8 particles with the Coulomb repulsion 1/r in a periodic 2D cell

8 identical classical particles lie in a periodic cell of area 8, which is a 1 : √2 rectangle. They and their images interact by v(r) = 1/r, in a uniform neutralizing background. Enclose e₀, the least value of the energy per particle e.

Bounds, including those on the frustration, are rounded outwards (lower ones down, upper ones up). Gaps come from the printed bounds.

The edges are 2.378, 3.364, and the wave exp(2πik·x) with indices (n₁ n₂) has k² = q/11.314, where q = 2n₁² + n₂². Take Ewald's split v = s + w with s = erfc(√π r)/r, and let a hat denote the Fourier transform. Then e = b + ½ Σ s(r) + ½ Σ m ŵ(k). The first sum is over a particle's partners and images, averaged over particles, and the second over k ≠ 0, with m = |Σ exp(2πik·x)|²/64. The constant is b = [−ŝ(0) − w(0)]/2 = −2. Both sums are nonnegative, and a particle's own images give 1.05×10⁻⁹, so e₀ ≥ −2.0000.

A Bravais lattice fits if its reciprocal basis has integer indices with determinant ±8. The best found are:
basis | q | first three r (partners) | ½ Σ s | ½ Σ m ŵ | e, at most
(2 2) (2 −2) | 12, 12 | 1.03 (4), 1.189 (2), 1.682 (2) | 0.02153415 | 0.02153415 | −1.95693170
(1 3) (2 −2) | 11, 12 | 0.986 (2), 1.03 (2), 1.296 (2) | 0.02416 | 0.02416 | −1.95168
(2 1) (0 4) | 9, 16 | 0.892 (2), 1.189 (2), 1.226 (2) | 0.03262 | 0.03262 | −1.9347
(2 0) (1 4) | 8, 18 | 0.841 (2), 1.261 (4), 1.682 (2) | 0.0442 | 0.0442 | −1.9116
None of 304 numerical descents beats the first.

Following Delsarte and Yudin, move a function g(x) = Σ g_k cos(2πk·x)/8 from the first sum to the second. Both stay nonnegative if g lies below s summed over images and g_k ≥ −ŵ(k), and the bound rises by [g₀ − g(0)]/2. Linear programs find g, and Taylor bounds on boxes prove the inequality. Gaps are relative to the 0.0431 between b and the upper bound. Unused waves have g_k = 0, so their ½ Σ m ŵ is dropped, which is listed for the best trial on the same scale. The relaxed (dual) optimum can give an unused wave an impossible m ≤ −0.002, and the first with k² < 5.5 is named.
q up to | waves | lower bound | gap | dropped | violated | seconds
3 | 8 | −1.9907 | 78% | 50% | m(0 2) = −0.48 | 0.1
6 | 14 | −1.9787 | 51% | 50% | m(2 0) = −0.49 | 0.1
12 | 30 | −1.95947 | 5.9% | 5.6% | m(1 4) = −0.021 | 0.1
25 | 56 | −1.9569477 | 0.037% | under 0.1% | – | 0.2 (second of two passes)
38 | 88 | −1.95693283 | 0.0026% | under 0.1% | – | 0.3
57 | 132 | −1.95693184 | 0.00032% | under 0.1% | – | 0.09
So −1.95693184 ≤ e₀ ≤ −1.95693170. The smallest gaps also reflect the solver's tolerance, which tightens from row to row.

Some waves of the best certificate, with m averaged over those related by symmetry (uncertified; 0 means zero within the solvers' tolerance):
indices | number | q | k | ŵ | ŵ + g_k | m, relaxed | m, trial
(0 1) | 2 | 1 | 0.297 | 1.53 | 1.54 | 0 | 0
(1 0) | 2 | 2 | 0.420 | 0.694 | 0.684 | 0 | 0
(1 1) | 4 | 3 | 0.515 | 0.382 | 0.349 | 0 | 0
(0 2) | 2 | 4 | 0.595 | 0.229 | 0.205 | 0 | 0
(1 2) | 4 | 6 | 0.728 | 0.0933 | 0.0543 | 0 | 0
(2 0) | 2 | 8 | 0.841 | 0.0417 | 0.0033 | 0 | 0
(0 3) | 2 | 9 | 0.892 | 0.0284 | 6.2×10⁻⁵ | 0 | 0
(2 1) | 4 | 9 | 0.892 | 0.0284 | 4.7×10⁻⁵ | 0 | 0
(1 3) | 4 | 11 | 0.986 | 0.0136 | 6.9×10⁻⁶ | 0 | 0
(2 2) | 4 | 12 | 1.030 | 0.00955 | 0 | 1 | 1
(0 4) | 2 | 16 | 1.189 | 0.00242 | 0 | 1 | 1
(2 3) | 4 | 17 | 1.226 | 0.00173 | 3.2×10⁻⁵ | 0 | 0
(1 4) | 4 | 18 | 1.261 | 0.00124 | 0.00060 | 0 | 0
(3 0) | 2 | 18 | 1.261 | 0.00124 | 2.6×10⁻⁵ | 0 | 0
(3 1) | 4 | 19 | 1.296 | 0.000896 | 4.7×10⁻⁶ | 0 | 0

The infinite triangular crystal has e = −1.96051579. This cell provably frustrates it, by between 0.00358 and 0.00359 per particle.